A moment bootstrap for the Kondo–Hubbard model on the chain at n = 2/5

Spin-½ electrons move on an infinite one-dimensional lattice. Each site i also has a localized spin ½, labelled i′. The bonds are j–(j+1). Each site has two bonds.

  H = −Σ_bonds t T_ij + Σ_sites [U d_i + J_K S_i·S_i′],

with T_ij = Σ_σ (c†_iσ c_jσ + h.c.), n_i = n_i↑ + n_i↓, d_i = n_i↑ n_i↓ and S_i the spin at i. Here t = 1, U = 4 and J_K = −4. There are n = 2/5 electrons per site, and e is the ground-state energy per site. Which families of operators raise the lower bound on e most?

Bounds on e are rounded outwards (lower ones down, upper ones up), and a tiny safety margin can shift even round values. Gaps and percentages come from the rounded bounds.

For any operators O_a, the matrix ⟨O_a† O_b⟩ is positive semidefinite. The expectation values (moments) of a ground state averaged over the symmetries of H obey this. So the least energy of all symmetric moments that do, and that have the given density, is a lower bound, which a sum of squares certifies. The equation of motion
  [c_1↑, H] = −[c_0↑ + c_2↑] + 4 n_1↓ c_1↑ − 2(S_1′·σ c_1)↑
suggests which O to try, with σ the Pauli matrices.

Positive density matrices on single bonds, kept throughout, give e ≥ −1.20001. At that optimum the amplitudes g = ⟨c†_i↑ c_j↑⟩ around the unprimed orbital of a site have Σg² = 2 × 0.200² ≈ 0.080, within Pauli's limit ⟨n↑⟩(1 − ⟨n↑⟩) = 0.200 × 0.800 ≈ 0.160. Operators are taken from windows: those of radius 0 to 4, counted in bonds, around the site 0 hold 1, 3, 5, 7 and 9 sites. Taking as O every c_i and c†_i in the largest window gives −1.16085. That optimum has Σg² = 2 × 0.190² ≈ 0.072. The orbital is empty, spin up, spin down or doubly occupied with probabilities 0.600, 0.200, 0.200 and 0, for which Cauchy–Schwarz allows 0.200(√0.600 + √0)² ≈ 0.120. Adding b_iσ = (2n_i,−σ − 1)c_iσ and S_i′ c_i gives −1.09578. With windows of radius 0, 1, 2, 3 and 4 this bound is −1.20001, −1.20001, −1.11087, −1.10296 and −1.09578.

Upper bounds come from trial states. Uncorrelated sites, filled at random so as to minimize just the on-site terms, have energy −0.4. A Fermi sea among frozen local spins (a net spin of 0.70 per site) gives e ≤ −1.00546. Matrix-product states of bond dimension 12, 30 and 77 give e ≤ −1.00521, −1.00544 and −1.00545, the last with Sᶻ = 7/10 per cell. A gap is the distance from a lower bound to −1.00546, relative to the energy −0.4 + 1.00546 = 0.60546 gained over the uncorrelated sites.

Each round now tries every remaining family and keeps the best. One-site operators fill the window of radius 3, and the others that of radius 2, which has 4 bonds. Here a pair i, j is a bond; a triple i, j, k is any three connected sites; l is two bonds from i; ñ_i = n_i − 1. Adjoints and all spin components are included, and an index may be primed. A ground state also has ⟨[H, O]⟩ = 0, which is tried for number-conserving O of low degree whose equation needs no new moments. Each entry is the rise of the rounded lower bound, in percent of the distance 0.09032 from −1.09578 to the upper bound, and 0 stands for anything under 0.05.
family | new moments at first | round 1 | round 2 | round 3 | round 4 | round 5 | round 6
{n_i, n_i², S_i S_i′, S_i, c†_i c_j} | 90 | 0 | 0.2 | 0.7 | 0.4 | 0.8 | 1.7
{c_i c_i, c_i c_j} | 15 | 0 | 0 | 0 | 0 | 0 | 0
ñ_i c_j | 40 | 10.7 | 0.7 | 3.2 | kept | kept | kept
S_i c_j | 134 | 43.8 | kept | kept | kept | kept | kept
c†_i c_j c_j | 40 | 0.1 | 0.6 | 1.0 | 1.1 | 1.2 | kept
{c†_i b_j, b†_i b_j} | 59 | 5.9 | 0 | 0.1 | 0 | 0 | 0
c†_i c_j c_k | 140 | 7.5 | 1.4 | kept | kept | kept | kept
ñ_i ñ_j c_k | 93 | 0 | 0 | 0.6 | 0.3 | 0 | 0
ñ_i c_l | 38 | 0.7 | 0.1 | 1.6 | 1.9 | kept | kept
S_i S_l | 51 | 0 | 0 | 0 | 0 | 0 | 0
⟨[H, O]⟩ = 0 | 0 | no equations | 0.2 | 0.6 | 0.4 | 0.3 | 0.2
Once c†_i c_j c_k is in, the gain from ñ_i c_j grows from 0.7% to 3.2%. Once c†_i c_j c_k is in, the gain from ñ_i c_l grows from 0.1% to 1.6%. Most of what ñ_i c_j offered in round 1 is also supplied by S_i c_j. Most of what c†_i c_j c_k offered in round 1 is also supplied by S_i c_j.

In the ladder each row adds to those above it. The last columns are some uncertified means at one optimum. Sums and limits use their unrounded values.
added | moments | largest matrix | seconds for this solve alone | lower bound | gap | S_i·S_i′ | d_i | T_ij | Σg² | its Cauchy–Schwarz limit
bonds only | 36 | 10 | <0.1 | −1.20001 | 32% | 0.100 | 0.000 | 0.800 | 0.080 | 0.120
c_i | 43 | 10 | <0.1 | −1.16085 | 26% | 0.100 | 0.000 | 0.761 | 0.072 | 0.120
{b_i, S_i′ c_i} | 85 | 27 | <0.1 | −1.09578 | 15% | 0.100 | 0.0003 | 0.699 | 0.061 | 0.125
S_i c_j | 219 | 43 | 0.2 | −1.05622 | 8.4% | 0.099 | 0.001 | 0.666 | 0.056 | 0.131
c†_i c_j c_k | 417 | 61 | 0.6 | −1.05495 | 8.2% | 0.099 | 0.002 | 0.666 | 0.055 | 0.132
ñ_i c_j | 479 | 69 | 0.6 | −1.05204 | 7.7% | 0.098 | 0.002 | 0.666 | 0.055 | 0.132
ñ_i c_l | 544 | 75 | 0.9 | −1.05028 | 7.4% | 0.098 | 0.002 | 0.665 | 0.055 | 0.132
c†_i c_j c_j | 617 | 83 | 1 | −1.04916 | 7.2% | 0.098 | 0.002 | 0.664 | 0.055 | 0.132
{n_i, n_i², S_i S_i′, S_i, c†_i c_j} | 678 | 83 | 1 | −1.04763 | 7.0% | 0.098 | 0.002 | 0.665 | 0.055 | 0.134
all the others at once | 1122 | 92 | 3 | −1.04637 | 6.8% | 0.098 | 0.002 | 0.666 | 0.055 | 0.135

From the bound −1.04763 after round 6, leaving out {b_i, S_i′ c_i} costs 0.01583; S_i c_j costs 0.01580; c†_i c_j c_k costs 0.00710; ñ_i c_j costs 0.00450; c_i costs 0.00291; ñ_i c_l costs 0.00267; c†_i c_j c_j costs 0.00197; {n_i, n_i², S_i S_i′, S_i, c†_i c_j} costs 0.00153.

The gap 0.04091 of the best bound splits among the terms of H by the difference of their uncertified means:
term | coefficient per site | mean in the bound | in the best trial state | part of the gap
S_i·S_i′ | −4 | 0.09752 | 0.10000 | −0.0099
d_i | 4 | 0.00240 | 0.00000 | −0.0096
T_ij | −1 | 0.66586 | 0.60546 | 0.0604

Result: −1.04637 ≤ e ≤ −1.00546, a gap of 6.8%.